Limits on short-range order in an alloy on the trillium lattice

The infinite trillium lattice has sites (2,1,−1), (0,0,0), (−1,2,1), (1,−1,2), repeated with periods (4,0,0), (0,4,0) and (0,0,4), with metric R² = x² + y² + z². A fraction θ of the sites hold solute atoms (n = 1), and the rest host atoms (n = 0). Each symmetry class of pairs has a mean P = ⟨nᵢnⱼ⟩ and a Warren–Cowley parameter α = (P − θ²)/(θ − θ²).

class | R² | example | pairs per site
1 | 6 | (2,1,−1) to (0,0,0) | 3
3 | 16 | (0,0,0) to (4,0,0) | 3

Bound α₃ from both sides, over all arrangements with (θ, α₁) = (1/2, −0.1), (1/6, 0.8), (1/3, −0.4) or (2/5, −0.25).

An inequality that holds in every state of a small cluster can be averaged over all the cluster's symmetry images. That makes it a linear constraint on the moments (θ, P₁, P₃) in any configuration, periodic or not. Below, a, b, c, … are the values on a cluster's sites, in order, and brackets give the classes of their pairs. Coexisting domains of periodic structures attain any weighted mean of their moments.

For (1/2, −0.1), P = (1 + α)/4.
On the equilateral triangle a (−2,1,−1), b (0,0,0), c (−1,2,1) [all pairs in class 1], the integer N = a+b+c has ⟨N⟩ = 3θ and ⟨N²⟩ = 3θ + 6P₁, so (N−1)(N−2) ≥ 0 gives L₁ = 1 − 3θ + 3P₁ ≥ 0.
P₁ = (3θ + L₁ − 1)/3 ≥ 1/6, so α₁ ≥ −1/3. Let I be solute atoms only where z ≡ 0 mod 3 (12-site cell, space group P4₁2₁2), with moments (1/3, 0, 2/9). Let II be host atoms only at (0,0,−4), (3,2,−3), (−2,1,−1), (2,5,−1), (0,0,0), (8,0,0), (−5,2,1), (3,2,1), (7,2,1), (1,−1,2), (1,3,2), (1,7,2), (−2,1,3), (1,3,6), with periods (−4,4,4), (4,8,0), (4,0,8) (32-site cell, space group P1), with moments (9/16, 11/48, 9/32). The mixture (3/11) I + (8/11) II attains it.
On (2,1,−1), (0,0,0) [in class 1], L₂ = ⟨b(1−a)⟩ = θ − P₁ ≥ 0.
P₁ = θ − L₂ ≤ 1/2, so α₁ ≤ 1. Let III be the pure host, with moments (0, 0, 0). Let IV be the pure solute, with moments (1, 1, 1). The mixture (1/2) III + (1/2) IV attains it.

Now fix α₁ = −0.1, so that P₁ = 9/40.
On the triangle a (2,1,−1), b (0,0,0), c (4,0,0) [ab, ac in class 1; bc in 3], (a+b+c−1)(a+b+c−2) ≥ 0 gives L₃ = 1 − 3θ + 2P₁ + P₃ ≥ 0.
P₃ = 3θ + L₃ − 1 − 2P₁ ≥ 1/20, so α₃ ≥ −4/5. Let V be solute atoms only where 2x + y + z ≡ 0, 1, 3 mod 8 (8-site cell, space group P4₃), with moments (1/2, 1/6, 1/6). Let VI be solute atoms only where x − y + z ≡ 0, 2 mod 8 (8-site cell, space group R3), with moments (1/2, 1/4, 0). The mixture (3/10) V + (7/10) VI attains it.
On (0,0,0), (4,0,0) [in class 3], L₄ = ⟨b(1−a)⟩ = θ − P₃ ≥ 0.
P₃ = θ − L₄ ≤ 1/2, so α₃ ≤ 1. Let VII be solute atoms only where y ≡ 1 mod 2 (4-site cell, space group C222₁), with moments (1/2, 1/6, 1/2). The mixture (7/80) III + (33/40) VII + (7/80) IV attains it. These bounds on α₃ span 90% of a lone pair's range, −1 to 1.

For (1/6, 0.8), P = (1 + 5α)/36, so P₁ = 5/36.
On the sites of L₃, (b+c−a)(b+c−a−1) ≥ 0 gives L₅ = θ − 2P₁ + P₃ ≥ 0.
P₃ = 2P₁ + L₅ − θ ≥ 1/9, so α₃ ≥ 3/5. The mixture (7/9) III + (1/9) VI + (1/9) IV attains it.
P₃ = θ − L₄ ≤ 1/6, so α₃ ≤ 1. The mixture (19/24) III + (1/12) VII + (1/8) IV attains it. These bounds on α₃ span 33% of a lone pair's range, −1/5 to 1. They rule out α₃ = 0.

For (1/3, −0.4), P = (1 + 2α)/9, so P₁ = 1/45.
On the tetrahedron a (0,0,0), b (3,2,1), c (1,3,2), d (2,1,3) [bc, bd, cd in 1; ab, ac, ad in a further class 2, with R² = 14], N = b+c+d−a has ⟨N⟩ = 2θ and ⟨N²⟩ = 4θ + 6P₁ − 6P₂, so N(N−1) ≥ 0 gives θ + 3P₁ − 3P₂ ≥ 0. On the tetrahedron a (2,1,−1), b (0,0,0), c (4,0,0), d (3,2,1) [ab, ac, ad, cd in 1; bd in 2; bc in 3], N = a+b+c+d has ⟨N⟩ = 4θ and ⟨N²⟩ = 4θ + 8P₁ + 2P₃ + 2P₂, so (N−1)(N−2) ≥ 0 gives 1 − 4θ + 4P₁ + P₃ + P₂ ≥ 0. Adding these two with weights 1 and 3 cancels P₂ and leaves L₆ = 3 − 11θ + 15P₁ + 3P₃ ≥ 0.
P₃ = (11θ + L₆ − 3 − 15P₁)/3 ≥ 1/9, so α₃ ≥ 0. Let VIII be solute atoms only at (3,2,−3), (2,5,−1), (0,−4,0), (0,0,0), (4,0,0), (7,2,1), (3,6,1), (1,3,2), (2,−3,3), (−2,1,3), (1,−1,6), (1,3,6), with periods (4,4,4), (4,4,−8), (4,−8,4) (36-site cell, space group P3₂), with moments (1/3, 1/36, 1/12). The mixture (1/5) I + (4/5) VIII attains it.
On a (2,1,−1), b (0,0,0), c (4,0,0), d (3,−2,1), e (1,−1,2), add these lines, whose means follow the arrows:
  2(b + c) − 2(a + d + e) → −2θ
  4(be + cd) + 2de + ab + ac → 12P₁
  −6bc → −6P₃
  2(ad + ae) − 2(bd + ce) → 0, in class 2
Over 2⁵ states the least sum is −2, so L₇ = 1 − θ + 6P₁ − 3P₃ ≥ 0.
P₃ = (1 − θ + 6P₁ − L₇)/3 ≤ 4/15, so α₃ ≤ 7/10. Let IX be solute atoms only where x ≡ 0 mod 4 (4-site cell, space group R32), with moments (1/4, 0, 1/4). The mixture (4/15) IX + (3/5) I + (2/15) VII attains it. These bounds on α₃ span 47% of a lone pair's range, −1/2 to 1.

For (2/5, −0.25), P = (4 + 6α)/25, so P₁ = 1/10.
On a cluster of 13 sites, optimized weights (not listed), checked on all 2¹³ states, give L₈ = 12 − 40θ + 37P₁ + 14P₃ ≥ 0.
P₃ = (40θ + L₈ − 12 − 37P₁)/14 ≥ 3/140, so α₃ ≥ −97/168. Let X be solute atoms only at (2,1,−5), (1,3,−2), (0,0,0), (0,12,0), (−5,−2,1), (3,2,1), (1,−9,2), (1,−1,2), (−2,1,3), with periods (4,0,4), (0,4,4), (8,8,−8) (24-site cell, space group P3₁21), with moments (3/8, 1/12, 0). The mixture (4/5) X + (1/5) V only reaches −19/36.
P₃ = θ − L₄ ≤ 2/5, so α₃ ≤ 1. The mixture (2/5) IX + (3/5) VII attains it. These bounds on α₃ span 95% of a lone pair's range, −2/3 to 1.

The searches whose results were kept took 1 s.